How many bosons? The ground state of the Bose–Hubbard model on the complete graph of five sites

The bonds ⟨ij⟩ are 1–2, 1–3, 1–4, 1–5, 2–3, 2–4, 2–5, 3–4, 3–5, 4–5. Any number N of bosons have H = −Σ t(bᵢ†bⱼ + bⱼ†bᵢ) + Σ U nᵢ(nᵢ − 1)/2 − μN. Enclose the lowest eigenvalue E₀ for
  t = 1; U = 16; μ = 3

Bounds are rounded outwards (lower ones down, upper ones up). Percentages come from the rounded numbers as printed.

For positive ψ and no positive off-diagonal element, the least ratio Hψ/ψ is a lower bound (Barta). For one boson, the hopping maps (1, 1, 1, 1, 1) to (−4, −4, −4, −4, −4), so it gives each boson at least −4. The energy is thus at least −7N plus 16 times the number of pairs that share a site when the bosons are spread evenly. For N = 0, 1, 2, … that is 0, −7, −14, −21, −28, −35, −26, −17, −8, and this convex bound rises from there. Within each sector below, H is written without −μN, and E(N) is its lowest level.

Take N = 5. Use the symmetric wavefunction ψ of the N positions, labelled by the sites' occupations. A hop from a site with n bosons then carries a factor n. No off-diagonal element is positive, so by Perron–Frobenius some ground state is nonnegative and has every symmetry. Up to the site permutations (1 2 3 4 5) and (1 2), the amplitudes (with their weights) are ψ₁ on 50000 (5), ψ₂ on 41000 (100), ψ₃ on 32000 (200), ψ₄ on 31100 (600), ψ₅ on 22100 (900), ψ₆ on 21110 (1200), ψ₇ on 11111 (120). The weight w counts the configurations that share an amplitude, times N!/Π nᵢ!. H is symmetric for the squared norm Σ wψ², and ⟨H⟩ = Σ wψ(Hψ)/Σ wψ². On the amplitudes, H acts as
  (Hψ)₁ = 160ψ₁ − 20ψ₂
  (Hψ)₂ = −ψ₁ + 93ψ₂ − 4ψ₃ − 12ψ₄
  (Hψ)₃ = −2ψ₂ + 61ψ₃ − 6ψ₄ − 9ψ₅
  (Hψ)₄ = −2ψ₂ − 2ψ₃ + 44ψ₄ − 6ψ₅ − 6ψ₆
  (Hψ)₅ = −2ψ₃ − 4ψ₄ + 26ψ₅ − 8ψ₆
  (Hψ)₆ = −3ψ₄ − 6ψ₅ + 7ψ₆ − 2ψ₇
  (Hψ)₇ = −20ψ₆
ψ = (1, 1, 1, 2, 3, 9, 40) gives Hψ = (140, 64, 20, 12, −4, −41, −180), with ratios of about 140, 64, 20, 6, −1.33, −4.56, −4.5. The least gives E(5) ≥ −41/9 ≥ −4.5556, and ⟨H⟩ = (700 + 6400 + 4000 + 14400 − 10800 − 442800 − 864000)/(5 + 100 + 200 + 2400 + 8100 + 97200 + 192000) ≤ −4.3069. With μ that is [−19.5556, −19.3069].

Take N = 4. The amplitudes (with their weights) are ψ₁ on 40000 (5), ψ₂ on 31000 (80), ψ₃ on 22000 (60), ψ₄ on 21100 (360), ψ₅ on 11110 (120). Now
  (Hψ)₁ = 96ψ₁ − 16ψ₂
  (Hψ)₂ = −ψ₁ + 45ψ₂ − 3ψ₃ − 9ψ₄
  (Hψ)₃ = −4ψ₂ + 32ψ₃ − 12ψ₄
  (Hψ)₄ = −2ψ₂ − 2ψ₃ + 8ψ₄ − 4ψ₅
  (Hψ)₅ = −12ψ₄ − 4ψ₅
ψ = (1, 2, 3, 9, 32) gives Hψ = (64, −1, −20, −66, −236), with ratios of about 64, −0.5, −6.67, −7.33, −7.375. The least gives E(4) ≥ −59/8 = −7.375, and ⟨H⟩ = (320 − 160 − 3600 − 213840 − 906240)/(5 + 320 + 540 + 29160 + 122880) ≤ −7.3478. With μ that is [−19.375, −19.3478].

Take N = 6. The amplitudes (with their weights) are ψ₁ on 60000 (5), ψ₂ on 51000 (120), ψ₃ on 42000 (300), ψ₄ on 41100 (900), ψ₅ on 33000 (200), ψ₆ on 32100 (3600), ψ₇ on 31110 (2400), ψ₈ on 22200 (900), ψ₉ on 22110 (5400), ψ₁₀ on 21111 (1800). Now
  (Hψ)₁ = 240ψ₁ − 24ψ₂
  (Hψ)₂ = −ψ₁ + 157ψ₂ − 5ψ₃ − 15ψ₄
  (Hψ)₃ = −2ψ₂ + 112ψ₃ − 6ψ₄ − 4ψ₅ − 12ψ₆
  (Hψ)₄ = −2ψ₂ − 2ψ₃ + 92ψ₄ − 8ψ₆ − 8ψ₇
  (Hψ)₅ = −6ψ₃ + 96ψ₅ − 18ψ₆
  (Hψ)₆ = −ψ₃ − 2ψ₄ − ψ₅ + 57ψ₆ − 4ψ₇ − 3ψ₈ − 6ψ₉
  (Hψ)₇ = −3ψ₄ − 6ψ₆ + 45ψ₇ − 9ψ₉ − 3ψ₁₀
  (Hψ)₈ = −12ψ₆ + 48ψ₈ − 12ψ₉
  (Hψ)₉ = −4ψ₆ − 4ψ₇ − 2ψ₈ + 22ψ₉ − 4ψ₁₀
  (Hψ)₁₀ = −4ψ₇ − 12ψ₉ + 8ψ₁₀
ψ = (1, 1, 1, 1, 1, 2, 5, 3, 9, 32) gives Hψ = (216, 136, 76, 32, 54, 27, 33, 12, 36, 128), with ratios 216, 136, 76, 32, 54, 13.5, 6.6, 4, 4, 4. The least gives E(6) ≥ 4, and ⟨H⟩ = (1080 + 16320 + 22800 + 28800 + 10800 + 194400 + 396000 + 32400 + 1749600 + 7372800)/(5 + 120 + 300 + 900 + 200 + 14400 + 60000 + 8100 + 437400 + 1843200) ≤ 4.1550. With μ that is [−14, −13.8450].

Take N = 3. The amplitudes (with their weights) are ψ₁ on 30000 (5), ψ₂ on 21000 (60), ψ₃ on 11100 (60). Now
  (Hψ)₁ = 48ψ₁ − 12ψ₂
  (Hψ)₂ = −ψ₁ + 11ψ₂ − 6ψ₃
  (Hψ)₃ = −6ψ₂ − 6ψ₃
ψ = (2, 9, 28) gives Hψ = (−12, −71, −222), with ratios of about −6, −7.89, −7.93. The least gives E(3) ≥ −111/14 ≥ −7.9286, and ⟨H⟩ = (−120 − 38340 − 372960)/(20 + 4860 + 47040) ≤ −7.9241. With μ that is [−16.9286, −16.9241].

Every untreated N is above −19.3478 by the first list. Comparing the intervals, the ground state has N = 4 or 5.

Hence −19.5556 ≤ E₀ ≤ −19.3478, a gap of 1.1% of the trial energy's depth below the vacuum (at 0). Numerically (uncertified) E₀ ≈ −19.3712, so the lower bound has 89% of the slack.